Weighted cluster bounds for the ionic t–V model on the martini lattice at n = 1/2

Spinless fermions move on an infinite two-dimensional lattice with sites A, B, C and D in each cell. Each cell's bonds, with the far end's cell offset in brackets, are of two types:
  α (spokes): A–B, C–A(1,0), D–A(0,1)
  β (triangles): B–C, B–D, C–D
Each site has three bonds.

  H = Σ_bonds [−t T_ij + V q_i q_j] + Σ_sites ε q_i,

with T_ij = c†_i c_j + h.c. and q_i = n_i − ½. Here t = 1 and V = −1; ε = −2 on A; ε = 2 on B, C and D. There are n = 1/2 fermions per site, or 2 per cell, and e is the ground-state energy per site. How well do clusters of 2 to 14 sites bound e from below?

Bounds are rounded outwards (lower ones down, upper ones up), and levels are rounded down unless marked “about”. Unless stated otherwise, gaps and percentages come from the printed numbers.

Single bonds. Sharing each site's terms equally among its bonds writes H − μ Σ q_i, with μ = 1, as a sum of two-site operators h.
  α, 3 per cell (1 = A, 2 = B): h = −T_12 − q_1 q_2 − q_1 + (1/3) q_2. With N = 0 to 2 fermions the lowest levels are 1/12, 0.25 − (1/3)√13 ≥ −0.9519 and −7/12.
  β, 3 per cell (1 = B, 2 = C): h = −T_12 − q_1 q_2 + (1/3)(q_1 + q_2). The levels are −7/12, −0.75 and 1/12.
A cell has ⟨Σ q_i⟩ = 0, so e ≥ [3 × (−0.9519) + 3 × (−0.75)]/4 ≥ −1.2765.

Upper bounds come from trial states. Uncorrelated sites, filled at random so as to minimize just the on-site terms, have energy −11/24. A Hartree–Fock state with about equal densities on equivalent sites gives e ≤ −0.97705. Separate strips holding 17/18 of the bonds, in matrix-product states of bond dimension 50, give e ≤ −0.96579. A gap is the distance from a lower bound to −0.97705, relative to the energy −11/24 + 0.97705 ≈ 0.51872 gained over the uncorrelated sites.

Anderson's clusters. Averaging a ground state over the lattice's symmetries keeps its energy and gives equivalent terms equal means. The equivalent sites are B ~ C ~ D. So if a cluster operator h has the same total coefficient, for each type of term, as one cell of H − μ Σ q_i, then 4e = ⟨h⟩, which is at least the lowest level λ of h over all sectors of particle number. Each bound has its own best μ, and a cluster's means refer to a mixture of the lowest states of h with the right density. The table gives the lower bound on e when each total is shared equally, and when the shares are optimized. Sites are named by position, so B10 is site B of cell (1,0).
row | sites | shape | bonds | largest sector | equal weights | optimized | gap | seconds
(a) | A00 B00 C00 | path | 1α 1β | 3 | −1.10393 | −1.10000 | 24% | <0.1
(b) | A00 B00 C00 D00 | triangle, one dangling site | 1α 3β | 6 | −1.10835 | −1.06151 | 16% | <0.1
(c) | A00 B00 C00 D00 A01 | triangle, two dangling sites | 2α 3β | 10 | −1.06297 | −1.05256 | 15% | <0.1
(d) | A00 B00 C00 D00 A01 A10 | triangle, three dangling sites | 3α 3β | 20 | −1.03341 | −1.03341 | 11% | <0.1
(e) | B00 C00 D00 A01 B01 C01 D01 | two triangles | 2α 6β | 35 | −1.04031 | −1.01903 | 8.1% | <0.1
(f) | A00 B00 C00 D00 A01 B01 A10 | triangle, four dangling sites | 4α 3β | 35 | −1.04690 | −1.01761 | 7.8% | <0.1
(g) | B01 C01 D01 B10 C10 D10 A11 B11 | two triangles, one dangling site | 3α 6β | 70 | −1.01746 | −0.98977 | 2.5% | 0.1
(h) | A01 B01 C01 D01 A02 D10 A11 B11 | triangle, five dangling sites | 5α 3β | 70 | −1.04586 | −0.99739 | 3.9% | 0.2
(i) | B01 C01 D01 B10 C10 D10 A11 B11 C11 | two triangles, two dangling sites | 3α 7β | 126 | −1.02495 | −0.98936 | 2.4% | 0.2
(j) | A01 B01 C01 D01 A10 B10 C10 D10 A11 | two triangles, two dangling sites | 4α 6β | 126 | −1.04823 | −1.01789 | 7.9% | 0.3
(k) | B01 C01 D01 B10 C10 D10 A11 B11 C11 D11 | three triangles | 3α 9β | 252 | −1.00925 | −0.98798 | 2.1% | 0.4
(l) | A01 B01 C01 D01 A10 B10 C10 D10 A11 B11 | two triangles, three dangling sites | 5α 6β | 252 | −1.04254 | −0.98889 | 2.3% | 0.7
(m) | B00 C00 D00 A01 B01 C01 D01 A10 B10 C10 D10 A11 | three triangles, 9-ring | 6α 9β | 924 | −1.02072 | −1.01314 | 7.0% | 0.5
(n) | A01 B01 C01 D01 A02 A10 B10 C10 D10 A11 B11 A20 | two triangles, five dangling sites | 7α 6β | 924 | −1.04155 | −0.98809 | 2.1% | 1
(o) | B01 C01 D01 A02 B02 C02 D02 D10 A11 B11 C11 D11 A12 B12 | three triangles, 9-ring, two dangling sites | 8α 9β | 3432 | −1.00418 | −0.98623 | 1.8% | 5
With equal weights (b), (e), (f), (h), (i), (j), (l), (m) and (n) each lose to some smaller cluster. Optimized, (g) with 8 sites beats every equal-weight row. At equal size, optimized (f) beats (e) and (n) beats (m) despite having fewer bonds.

Number the sites as listed, from 1. Row (a) has bonds α 12, β 23. Its optimized weights, at μ = 1.05, round to
  h = −3 T_12 − 3 T_23 − 3 q_1 q_2 − 3 q_2 q_3 − 3.05 q_1 + 1.82 q_2 + 1.03 q_3.
With 0, 1, 2, … fermions the lowest levels are about −1.40, −4.403, −4.398, −1.60. The proved minimum gives e ≥ −4.40259/4 ≥ −1.10065. A separate certificate, not shown, has less rounded coefficients, and its own minimum over all particle numbers gives −1.10000.

Row (b) has bonds α 12, β 23 24 34. Its optimized weights, at μ = 1.1, round to
  h = −3 T_12 − 3.19(T_23 + T_24)/2 + 0.19 T_34 − 3 q_1 q_2 − 2.28(q_2 q_3 + q_2 q_4)/2 − 0.72 q_3 q_4 − 3.1 q_1 + 2.27 q_2 + 0.43(q_3 + q_4)/2.
The levels are about −1.30, −4.249, −4.246, −4.246, −1.70. The proved minimum gives e ≥ −4.24905/4 ≥ −1.06227. A separate certificate with less rounded coefficients gives −1.06151.

Row (c) has bonds α 12 45, β 23 24 34. Its optimized weights, at μ = 1.11, round to
  h = −3(T_12 + T_45)/2 − 1.46(T_23 + T_34)/2 − 1.54 T_24 − 3(q_1 q_2 + q_4 q_5)/2 − 2.25(q_2 q_3 + q_3 q_4)/2 − 0.75 q_2 q_4 − 3.11(q_1 + q_5)/2 + 2.47(q_2 + q_4)/2 + 0.2 q_3.
The levels are about −1.28, −2.93, −4.211, −4.210, −3.38, −1.72. The proved minimum gives e ≥ −4.21142/4 ≥ −1.05286. A separate certificate with less rounded coefficients gives −1.05256.

Row (i) has bonds α 27 67 78, β 12 13 23 45 46 56 89. In its certificate, at μ = 2.055, h is the sum over rows of the coefficient times the average of the operators.
operators | equal share | mean at equal shares (uncertified) | optimized coefficient, rounded
T_ij on α bonds, total −3:
  T_27, T_67 | 2/3 | 0.31 | −2.157
  T_78 | 1/3 | 0.29 | −0.843
T_ij on β bonds, total −3:
  T_12, T_23, T_46, T_56 | 4/7 | 0.63 | −2.361
  T_13, T_45 | 2/7 | 0.57 | −0.567
  T_89 | 1/7 | 0.79 | −0.072
q_i q_j on α bonds, total −3:
  q_2 q_7, q_6 q_7 | 2/3 | −0.04 | −2.169
  q_7 q_8 | 1/3 | 0.01 | −0.831
q_i q_j on β bonds, total −3:
  q_1 q_2, q_2 q_3, q_4 q_6, q_5 q_6 | 4/7 | −0.09 | −2.042
  q_1 q_3, q_4 q_5 | 2/7 | −0.03 | −0.821
  q_8 q_9 | 1/7 | −0.16 | −0.137
q_i on B, C and D, total −0.165:
  q_1, q_3, q_4, q_5 | 1/2 | −0.22 | −1.024
  q_2, q_6 | 1/4 | −0.05 | 0.608
  q_8 | 1/8 | 0.07 | 0.248
  q_9 | 1/8 | −0.17 | 0.003
The terms that leave no choice add −4.055 q_7.
The levels are about 0.61, −2.65, −3.37, −3.957, −3.957, −3.958, −3.957, −3.935, −3.913, −3.61. The proved minimum gives e ≥ −3.95763/4 ≥ −0.98941. A separate certificate with less rounded coefficients gives −0.98936. Equal weights let ⟨q_8⟩ exceed ⟨q_1⟩ by 0.29, and the optimum brings both to about −0.14.

Reweighting (i) gains 0.03559, or 74% of its gap at equal weights. By the unrounded bounds of separate runs, reweighting only q_i gives 75% of that gain, only q_i q_j gives 38% and only T_ij gives 19%. Reweighting all but q_i gives 71%, all but q_i q_j gives 99% and all but T_ij gives 93%.

The gap 0.01231 of (i) splits among the terms of H by the difference of their uncertified means:
term | coefficient per site | mean in the bound | in the best trial state | part of the gap
T_ij on α bonds | −0.75 | 0.3005 | 0.2602 | 0.0302
T_ij on β bonds | −0.75 | 0.6213 | 0.6337 | −0.0093
q_i q_j on α bonds | −0.75 | −0.0744 | −0.0770 | 0.0020
q_i q_j on β bonds | −0.75 | −0.0738 | −0.0804 | 0.0050
q_i on A | −0.5 | 0.4091 | 0.4247 | −0.0078
q_i on B, C and D | 1.5 | −0.1364 | −0.1416 | −0.0078

Result: −0.98623 ≤ e ≤ −0.97705, a gap of 1.8%. The lower bound comes from row (o), by a separate certificate that is not shown.